Two qubits with YY coupling, and one mode with transverse coupling

With Pauli matrices X, Y, Z and an untruncated oscillator a, in units of a's quantum,
H = 0.5(Z₁ + Z₂) − 0.5Y₁Y₂ + a†a + 0.5(X₁ − X₂)(a + a†).
Bound the ground energy E from below, by sums of squares and by constraints on the ground state's moments.

Bounds are rounded outwards (lower ones down, upper ones up). Gaps and percentages come from the printed numbers.

H is real and commutes with Z₁Z₂(−1)^(a†a) and the relabelling (2 → 1, 1 → 2, a → −a). A Ritz state with up to 10 quanta gives E ≤ −1.49999999, which is S ≈ 0.382 below the uncoupled level at −1.118. Dropping the square A†A with A = 0.5(X₁ − X₂) + a leaves −0.5 + 0.5(Z₁ + Z₂) + 0.5(X₁X₂ − Y₁Y₂), so E ≥ −1.9143, a gap of 1.1 S.

Any other squares A†A may be dropped too, if what remains acts on the qubits alone. Letting A combine a, a† and qubit operators of the same symmetry gives −1.5598, closing 86% of that gap. Further terms in A, the best pair first, with the runners-up in brackets:
X₁X₂a and X₁X₂a†: −1.50000001, 99.999995% closed (in their place, the pair with Z₁Z₂a would reach about −1.51503876 and that with Y₁Y₂a −1.51837737).

Pruned and rounded, such a certificate is H = R + Σ Qᵢⱼvᵢ†vⱼ, with Q positive semidefinite and given by its lower triangle:
v = (X₁ − X₂, i(Y₁ − Y₂), a, a†, X₁X₂a, X₁X₂a†),
Q = [0.25; −0.25, 0.25; 0.25, −0.25, 0.25; 0.25, −0.25, 0.25, 0.25; −0.25, 0.25, −0.25, −0.25, 0.25; 0.25, −0.25, 0.25, 0.25, −0.25, 0.25].
Expanding reproduces H's terms with oscillators, here up to adjoints and relabelling:
X₁a: 0.25 + 0.25 + 0.25 − 0.25 = 0.5
a†a: 0.25 + 0.25 + 0.25 + 0.25 = 1
iY₁a: 0.25 − 0.25 = 0
X₁Z₂a: 0.25 − 0.25 = 0
a²: 0.25 − 0.25 = 0
X₁X₂a²: 0.25 − 0.25 = 0
X₁X₂a†a: −2·0.25 + 2·0.25 = 0
What remains is R = −1.5, so E ≥ −1.5. This short version closes 99.999998% of the first gap.

Allowing every A that is linear in the oscillator is the same as minimizing ⟨H⟩ over moments of degree 2 with all ⟨A†A⟩ ≥ 0, and gives −1.50000000. An eigenstate also has ⟨[H, O]⟩ = 0.
A ground state has ⟨O†[H, O]⟩ ≥ 0 as well, since O cannot lower its energy. One case limits the fourth moment:
O = a²: ⟨X₁a†²a − X₂a†²a + 2a†²a²⟩ ≤ 0.

With O running over the products whose commutator fits the degree, and ⟨Oᵢ†[H, Oⱼ]⟩ a positive matrix, these constraints leave the bound at −1.50000000, a gap of 2.6e-8 S, both at degree 2 (19 moments, 20 ms) and at degree 4 (44 moments, 70 ms). The solver's residuals are bounded with the ground state's ‖aᵏψ‖ ≤ 1, which follows from taking those powers for O. Maximizing ⟨H⟩ under all the constraints gives E ≤ −1.4999998 with no trial state.

With ⟨H⟩ held below the Ritz bound, the squares and commutators of degree 4, with the limits on fourth moments, enclose these moments of the equal mixture of ground states:
moment | optimum with squares of degree 2 (uncertified) | proved
⟨Z₁⟩ | −0.630 | [−0.6401, −0.6399]
⟨Y₁Y₂⟩ | 0.370 | [0.3599, 0.3601]
⟨X₁a⟩ | −0.538 | [−0.5250, −0.5248]
⟨a²⟩ | 0.538 | [0.5248, 0.5250]
⟨a†a⟩ | 0.391 | [0.3697, 0.3699]